Gap of a frustration-free condensate with 4 modes

N bosons with annihilators a, b, c, d have the Hamiltonian H/N, where H = B₁†B₁ + B₂†B₂ + B₃†B₃ + 3B₄†B₄ + 2B₅†B₅ + B₆†B₆ + B₇†B₇ and
B₁ = a² − ad
B₂ = ac − ad
B₃ = ac − c²
B₄ = ad − bd
B₅ = b² − bd
B₆ = bd − cd
B₇ = c² − cd
Bound the least nonzero level Δ as N → ∞.

All bounds are rounded outwards (lower ones down, upper ones up). The percentage width comes from the printed bounds.

H is a sum of positive terms hᵢⱼ, one for each pair of particles. On monomials in the creation operators it acts by differentiation, and is an integer matrix. Two particles: H = [[2,0,−1,0,0,0,0], [0,2,−1,0,0,−2,0], [−2,−1,5,0,−3,0,0], [0,0,0,4,−2,0,0], [0,0,−3,−4,6,0,−1], [0,−1,0,0,0,4,−1], [0,0,0,0,−1,−2,2]] on a²,ac,ad,b²,bd,c²,cd; and H = 0 on any other pair. So a pair term has norm at most 9.657.

Upper bounds. A condensate φ on which every B vanishes has zero energy. Move one boson to an eigenvector of the weighted sum of ∇B∇Bᵀ/|φ|². That state is an eigenstate of H/N up to an error of order 1/√N, so each nonzero eigenvalue x is at least Δ. For example, by amplitudes a:b:c:d,
0:0:0:1 has [[5,−3,0,0], [−3,6,−1,0], [0,−1,2,0], [0,0,0,0]], x(x³ − 13x² + 42x − 37) = 0, so Δ ≤ 1.488.
1:1:1:1 has [[5,−3,−1,−1], [−3,6,−1,−2], [−1,−1,4,−2], [−1,−2,−2,5]]/4, x(16x³ − 80x² + 129x − 67) = 0, so Δ ≤ 1.1643.

Lower bounds. H² sums products of pair terms that coincide (≥ 0), share one particle (T) or are disjoint (R ≥ 0). If T + tR ≥ κH for n particles and some fixed t, averaging over the n-subsets of N particles gives T + tR(n − 3)/(N − 3) ≥ κH(N − 2)/(n − 2). For large N the left side is at most H², so Δ ≥ κ/(n − 2).

Lower bounds on Δ as n grows. Knabe's version uses only the n-particle gap ε and the pair term's norm, and the other columns are κ/(n − 2):
n | largest matrix | gap ε of H ≥ | Knabe (ε − 9.657)/(n − 2) | t = 0 | t = 1 | t = 100 | seconds
3 | 19 | 1.275 | none | fails (≈ −2.8) | fails (≈ −2.8) | fails (≈ −2.8) | 0.02
4 | 34 | 2.658 | none | fails (≈ −1.1) | fails (≈ −0.35) | 0.610 | 0.03
5 | 55 | 3.797 | none | fails (≈ −0.32) | 0.140 | 1.093 | 0.03
7 | 119 | 6.076 | none | 0.0372 | 0.550 | 1.1547 | 0.07
10 | 285 | 9.607 | none | 0.213 | 0.867 | 1.1601 | 0.4

So 1.1601 ≤ Δ ≤ 1.1643, a width of 0.36% of the upper bound. A worst state (uncertified) at n = 10, t = 100 has mean composition 26:24:27:23%, against 25:25:25:25% for the best condensate above.